Pairing of 10 active protons in the orbits above ⁷⁸Ni: quasi-spin bounds

Above a frozen core, the model keeps four levels (f5/2, p3/2, p1/2, g9/2) at ε = 0, 1.1, 2.5, 4 MeV, with room for Ω = 3, 2, 1, 5 time-reversed pairs. All 10 protons are paired (seniority 0). With p_j pairs in level j, and S₊ = Σ S_j₊ creating a pair in any state,
H = 2.2 p₂ + 5 p₃ + 8 p₄ − G S₊S₋, G = 2 MeV.
Bound the lowest energy E in this sector.

Bounds are rounded outwards (lower ones down, upper ones up), and the terms that go into them to the safe side. Gaps come from the printed numbers, unless stated otherwise.

The levels are quasi-spins 3/2, 1, 1/2, 5/2, with S_j₊S_j₋ = p_j(Ω_j − p_j + 1). The Fermi sea p = (3, 2, 0, 0) gives E ≤ 4.4 − 2·(3·1 + 2·1) = −5.6. The total quasi-spin is ≤ 11/2, so its Casimir gives S₊S₋ ≤ 5·7 = 35 and E ≥ 4.4 − 2·35 = −65.6. The state φ that attains 35 fills each level to 5/11, and has energy (5/11)·49.4 − 70 ≤ −47.5.

Pair vibrations (RPA). Close the lowest two levels, with five pairs and energy 4.4. Let b = S_j₋/√Ω_j above and S_j₊/√Ω_j below. Then b†b is at most the number of excitations and [b, b†] ≤ 1, so Bogoliubov's sum of squares for true bosons, if stable, still bounds H from below. Give the bosons the coupling 0.24, and bound the other 1.76 of G by the Casimir. The modes solve
3/z + 2/(z − 2.2) + 1/(5 − z) + 5/(8 − z) = 1/0.24.
At z = 3.51 the left side is at most 0.8548 + 1.5268 + 0.6712 + 1.1136 < 1/0.24, so this chemical potential is stable, and the roots below that are ≤ 0.66 and 3.51. Their shifts from the closed levels give the zero-point energy, so E ≥ 4.4 − (0.66 − 0) − (3.51 − 2.2) − 1.76·35 ≥ −59.2.

Schur complement. The state φ draws 5 of 11 places without replacement, so its energy variance is (5·6/10)·[354.68/11 − (49.4/11)²] ≤ 36.23. Orthogonal to φ the quasi-spin is ≤ 9/2, so S₊S₋ ≤ 4·6 and H ≥ 4.4 − 2·24 = −43.6. With φ's energy rounded down, the lower root of (−47.55 − E)(−43.6 − E) = 36.23 gives E ≥ −51.91.

Barta. No off-diagonal element of H is positive, so E is at least the least local energy Hψ/ψ of any ψ > 0. With the amplitude Π x_j^p_j on each placement of the 5 pairs, Hψ/ψ = Σ 2ε_j p_j − G[5 + (Σ p_j/x_j)(Σ (Ω_j − p_j) x_j)]. For x = 1, 0.91, 0.79, 0.7, the five lowest of the 23 fillings p and the highest are
(3, 2, 0, 0): 4.4 − 2·(5 + 5.198·4.29) ≥ −50.20
(0, 0, 0, 5): 40 − 2·(5 + 7.1429·5.61) ≥ −50.15
(3, 1, 1, 0): 7.2 − 2·(5 + 5.365·4.41) ≥ −50.12
(0, 0, 1, 4): 37 − 2·(5 + 6.9802·5.52) ≥ −50.07
(2, 2, 1, 0): 9.4 − 2·(5 + 5.464·4.5) ≥ −49.78
(1, 2, 0, 2): 20.4 − 2·(5 + 6.055·4.89) ≥ −48.82
So E ≥ −50.20.

Two-level pieces. Write H as a sum of three pieces, each with one step of the spectrum and a share of G, so that E is at least the sum of their minima. With q pairs above level k, a piece is tridiagonal in q, for two quasi-spins that Perron–Frobenius makes maximal.
k | piece | quasi-spins | q | lowest ≥
1 | 2.2 q − 0.5 S₊S₋ | 3/2, 4 | 2 to 5 | −10.029
2 | 2.8 q − 0.72 S₊S₋ | 5/2, 3 | 0 to 5 | −18.304
3 | 3 q − 0.78 S₊S₋ | 3, 5/2 | 0 to 5 | −21.260
Piece 1 has diagonal (−4.1, −4.4, −2.7, 1) and off-diagonal −0.5·(√54, √80, √60). Shifted by 10.029, its pivots are 5.93, 3.35, 1.36, 0.020 > 0.
Piece 2 has diagonal (−3.6, −7.28, −8.08, −6, −1.04, 6.8) and off-diagonal −0.72·(√30, √80, √108, √96, √50). Shifted by 18.304, its pivots are 14.7, 9.97, 6.06, 3.07, 1.05, 0.43 > 0.
Piece 3 has diagonal (−7.8, −10.26, −9.6, −5.82, 1.08, 11.1) and off-diagonal −0.78·(√50, √96, √108, √80, √30). Shifted by 21.260, its pivots are 13.5, 8.74, 4.98, 2.24, 0.599, 1.9 > 0.
Summing all three, E ≥ −49.593.

The projected BCS state (S₁₊ + 0.9 S₂₊ + 0.79 S₃₊ + 0.69 S₄₊)⁵|0⟩/5! has a squared norm of about 66.5, the t⁵ coefficient of (1 + t)³ (1 + 0.81 t)² (1 + 0.6241 t) (1 + 0.4761 t)⁵. It has ⟨p⟩ ≈ 1.70, 1.02, 0.439, 1.84 and, from unrounded values, Σ 2ε_j⟨p_j⟩ ≤ 19.1295 and ⟨S₊S₋⟩ ≥ 34.16116, so E ≤ 19.1295 − 2·34.16116 ≤ −49.192. Barta's least and greatest local energies Hψ/ψ for a converged ψ > 0 (23 components, 10 ms) give −49.195 ≤ E ≤ −49.194, with ⟨p⟩ ≈ 1.70, 1.02, 0.440, 1.84. That upper bound is a gain of 43.594 MeV on the sea, of which this projected state misses 0.0046%.

The column G = 2 gives the gap from each lower bound above to −49.194, as a share of that gain. The other two use their own gains, and retuned, unrounded bounds.
method | G = 0.5 | G = 2 | G = 8 | time
Casimir | 341% | 38% | 7.9% | <1 ms
bosons | 152% | 23% | 5.0% | 90 ms
Schur | 250% | 6.2% | 0.046% | <1 ms
Barta | 56% | 2.3% | 0.11% | 20 ms
two-level pieces | 37% | 0.92% | 0.044% | 30 ms